Ising chain, with J₁, J₃, J₄, K and h

An infinite chain has spins σ = ±1. The energy is the sum over i of w = J₁σᵢ₋₁σᵢ + J₃σᵢ₋₃σᵢ + J₄σᵢ₋₄σᵢ + Kσᵢ₋₄σᵢ₋₂σᵢ − hσᵢ. Bound the least energy per site, E₀, over all sequences, for (J₁, J₃, J₄, K, h) = (−9, 5, 2, −7, 2) and (8, 2, 8, 1, 14).

A sequence is a walk v → v′ on 16 states, the last four symbols, and w(x) is the cost of appending x. For any function u, u(v′) − u(v) telescopes, so E₀ ≥ min [w + u(v′) − u(v)] over all steps. Any cycle's mean cost is an upper bound, and the best u reaches the minimum mean cycle.

For (−9, 5, 2, −7, 2), no step is cheaper than appending + to −−−+, so E₀ ≥ −9 − 5 − 2 − 7 − 2 = −25. Howard's policy iteration chooses one step p from each state, at first the cheapest. It keeps the best cycle, reroutes the states that miss it, and solves u(v) = w − (cycle mean) + u(v′) along p. The next round takes the steps of least w + u(v′). The table gives each round's p, after rerouting, and its u.

v | w(+) | w(−) | p₁ | u₁ | p₂ | u₂
++++ | −11 | 11 | + | 0 | − | 82/3
+++− | 7 | −7 | − | −6 | − | 14/3
++−+ | 3 | −3 | − | 12 | − | 22
++−− | 21 | −21 | − | −10 | − | 0
+−++ | −21 | 21 | + | 0 | + | 8
+−+− | −3 | 3 | + | 4 | + | 40/3
+−−+ | −7 | 7 | + | 14 | + | 22
+−−− | 11 | −11 | − | 0 | − | 28/3
−+++ | −1 | 1 | + | 10 | − | 52/3
−++− | 17 | −17 | − | −16 | − | −16/3
−+−+ | −15 | 15 | + | −4 | + | 14/3
−+−− | 3 | −3 | − | 8 | − | 18
−−++ | −11 | 11 | + | 10 | − | 52/3
−−+− | 7 | −7 | − | 12 | − | 68/3
−−−+ | −25 | 25 | + | −4 | + | 4
−−−− | −7 | 7 | + | 0 | + | 26/3

Gaps are relative to the full range of the energy per site, from the minimum to the maximum mean cycle, 76/3.
Round 1: repeating (+) gives E₀ ≤ −11. A worst step, −+++ → +++−, gives E₀ ≥ 1 − 6 − 10 = −15, a gap of 16%.
Round 2: repeating (−−++−−) gives E₀ ≤ −35/3. Take u = u₂. Then no excess Δ = w + u(v′) − u(v) + 35/3 is negative:

v | u | Δ(+) | Δ(−)
++++ | 82/3 | 2/3 | 0
+++− | 14/3 | 36 | 0
++−+ | 22 | 2/3 | 0
++−− | 0 | 164/3 | 0
+−++ | 8 | 0 | 58/3
+−+− | 40/3 | 0 | 58/3
+−−+ | 22 | 0 | 58/3
+−−− | 28/3 | 52/3 | 0
−+++ | 52/3 | 62/3 | 0
−++− | −16/3 | 56 | 0
−+−+ | 14/3 | 0 | 106/3
−+−− | 18 | 56/3 | 0
−−++ | 52/3 | 2/3 | 0
−−+− | 68/3 | 2/3 | 0
−−−+ | 4 | 0 | 166/3
−−−− | 26/3 | 0 | 56/3

Δ vanishes along −−−− → −−−+ → −−++ → −++− → ++−− → +−−− → −−−−, which repeats (++−−−−), so E₀ = (J₁ − J₃ − J₄ + 3K + h)/3 = −35/3. No other cycle ties. A cheapest fault, …(++−−−−) +++−−−− (++−−−−)…, pays 2/3 on −−++ → −+++. Now vary K alone. As E₀ is concave, certificates at the crossings and limits (not shown) prove the whole table.

a ground state | E₀ | range
(++−−−−) | (3K − 14)/3 | K ≤ −41/6
(+++−−−−) | (3K − 60)/7 | −41/6 ≤ K ≤ −1
(++++−−−−) | −9 | −1 ≤ K ≤ −1/3
(++++−−−) | (−64 − 3K)/7 | −1/3 ≤ K ≤ 11/2
(++++−−) | −6 − K | K ≥ 11/2

For (8, 2, 8, 1, 14), no step is cheaper than appending + to −−+−, so E₀ ≥ −8 − 2 − 8 − 1 − 14 = −33.

v | w(+) | w(−) | p₁ | u₁ | p₂ | u₂
++++ | 5 | −5 | − | 38/5 | − | 38/5
+++− | −11 | 11 | + | 4/5 | + | 4/5
++−+ | 3 | −3 | − | 0 | − | 0
++−− | −13 | 13 | + | 54/5 | + | −76/5
+−++ | 1 | −1 | − | −32/5 | − | −32/5
+−+− | −15 | 15 | + | −44/5 | + | −44/5
+−−+ | −1 | 1 | + | 12 | − | −14
+−−− | −17 | 17 | + | −36/5 | + | −36/5
−+++ | −13 | 13 | + | 32/5 | + | 32/5
−++− | −29 | 29 | + | −86/5 | + | −86/5
−+−+ | −11 | 11 | + | −28/5 | + | −28/5
−+−− | −27 | 27 | + | −16/5 | + | −146/5
−−++ | −17 | 17 | + | 6/5 | + | 6/5
−−+− | −33 | 33 | + | −134/5 | + | −134/5
−−−+ | −15 | 15 | + | −2 | + | −2
−−−− | −31 | 31 | + | −106/5 | + | −106/5

Gaps are relative to the full range, 214/5.
Round 1: repeating (−++−+) gives E₀ ≤ −59/5. The worst step, +−−+ → −−+−, gives E₀ ≥ 1 − 134/5 − 12 = −189/5, a gap of 61%.
Round 2: repeating (−++−+) gives E₀ ≤ −59/5. Take u = u₂. Then no excess Δ = w + u(v′) − u(v) + 59/5 is negative:

v | u | Δ(+) | Δ(−)
++++ | 38/5 | 84/5 | 0
+++− | 4/5 | 0 | 34/5
++−+ | 0 | 42/5 | 0
++−− | −76/5 | 0 | 164/5
+−++ | −32/5 | 128/5 | 0
+−+− | −44/5 | 0 | 32/5
+−−+ | −14 | 26 | 0
+−−− | −36/5 | 0 | 74/5
−+++ | 32/5 | 0 | 96/5
−++− | −86/5 | 0 | 214/5
−+−+ | −28/5 | 0 | 98/5
−+−− | −146/5 | 0 | 304/5
−−++ | 6/5 | 0 | 52/5
−−+− | −134/5 | 0 | 212/5
−−−+ | −2 | 0 | 2
−−−− | −106/5 | 0 | 214/5

Δ vanishes along +−+− → −+−+ → +−++ → −++− → ++−+ → +−+−, which repeats (++−+−), so E₀ = (J₃ + K − 3J₁ − 3J₄ − h)/5 = −59/5. No other cycle ties. A cheapest fault, …(++−+−) −+−++−+− (++−+−)…, pays 32/5 on +−+− → −+−−. Now vary h ≥ 0 alone.

a ground state | E₀ | range
(++−+−−+−) | −11 | 0 ≤ h ≤ 10
(++−+−) | (−45 − h)/5 | 10 ≤ h ≤ 30
(++++−+−) | (−15 − 3h)/7 | 30 ≤ h ≤ 97/3
(++++−) | (17 − 3h)/5 | 97/3 ≤ h ≤ 39
(+) | 19 − h | h ≥ 39